The band edge of a layered potential

(a) A particle on the line has H = −d²/dx² + V (ħ²/2m = 1). V is periodic, and each period has layers of widths w = (1/2, 1, 1/2) and heights h = (0, 6, 3). Enclose the bottom E₀ of the spectrum.
(b) As in (a), with h = (0, 10, 3).

Bounds are rounded outwards (lower ones down, upper ones up), the free gap is rounded down, and the rank-one test's sum is rounded up. Percentages come from the rounded numbers as printed.

(a) The bottom belongs to a periodic function, and H ≥ V + W′ − W² for any W. The mean of V is μ = (6 + 3/2)/2 = 15/4, an upper bound. With W′ = μ − V, W passes the interfaces at 0, 15/8, −3/8, 0 plus a constant, so centring it gives E₀ ≥ 15/4 − (9/8)² = 159/64 > 2.4843.

On one period −d²/dx² ≥ Δ(1 − |1⟩⟨1|), with Δ ≤ 4π²/(Σw)², the free gap, and |1⟩ the normalized constant. By Cauchy–Schwarz, H ≥ E if E < Δ and Σw/(h + Δ − E) ≤ Σw/Δ. Here π² > 19/2 = Δ, and E = 3 passes the rank-one test: 1/13 + 2/25 + 1/19 ≤ 0.20956 ≤ 4/19. So E₀ ≥ 3.

For an upper bound let g be periodic with mean zero and g″ = V − μ, so that ∫Vg = −∫g′². At depth t in each layer, the first-order correction is
  g = 9/32 + 9t/16 − 15t²/8: ∫g′² = 111/512, ∫g² = 153/4096
  g = 3/32 − 21t/16 + 9t²/8: ∫g′² = 117/256, ∫g² = 231/5120
  g = −3/32 + 15t/16 − 3t²/8: ∫g′² = 147/512, ∫g² = 243/20480
In all ∫g′² = 123/128, ∫g² = 483/5120 and ∫(V − μ)g² = −243/5120. So 1 + g gives E₀ ≤ 15/4 + (−123/128 − 243/5120)/(2 + 483/5120) < 3.2686.

So 3.0000 ≤ E₀ ≤ 3.2686, a gap of 55% of the depth below V's mean (0.485). Numerically (uncertified) E₀ ≈ 3.26473. On the same scale the lower bounds 2.4843 and 3.0000 miss it by 161% and 55%, and the upper bounds 3.7500 and 3.2686 by 100% and 0.80%.

(b) The mean of V is μ = (10 + 3/2)/2 = 23/4, an upper bound. With W′ = μ − V, W passes the interfaces at 0, 23/8, −11/8, 0 plus a constant, so centring it gives E₀ ≥ 23/4 − (17/8)² = 79/64 > 1.23.

Here π² > 19/2 = Δ, and E = 15/4 passes the rank-one test: 2/23 + 4/63 + 2/35 ≤ 0.2076 ≤ 4/19. So E₀ ≥ 15/4 = 3.75.

At depth t in each layer, the first-order correction is
  g = 17/32 + 9t/16 − 23t²/8: ∫g′² = 1117/1536, ∫g² = 6319/61440
  g = 3/32 − 37t/16 + 17t²/8: ∫g′² = 1183/768, ∫g² = 2357/15360
  g = −3/32 + 31t/16 − 11t²/8: ∫g′² = 1321/1536, ∫g² = 3361/61440
In all ∫g′² = 1201/384, ∫g² = 4777/15360 and ∫(V − μ)g² = −459/5120. So 1 + g gives E₀ ≤ 23/4 + (−1201/384 − 459/5120)/(2 + 4777/15360) < 4.36.

So 3.75 ≤ E₀ ≤ 4.36, a gap of 43% of the depth below V's mean (1.43). Numerically (uncertified) E₀ ≈ 4.324. On the same scale the lower bounds 1.23 and 3.75 miss it by 216% and 40%, and the upper bounds 5.75 and 4.36 by 100% and 2.5%.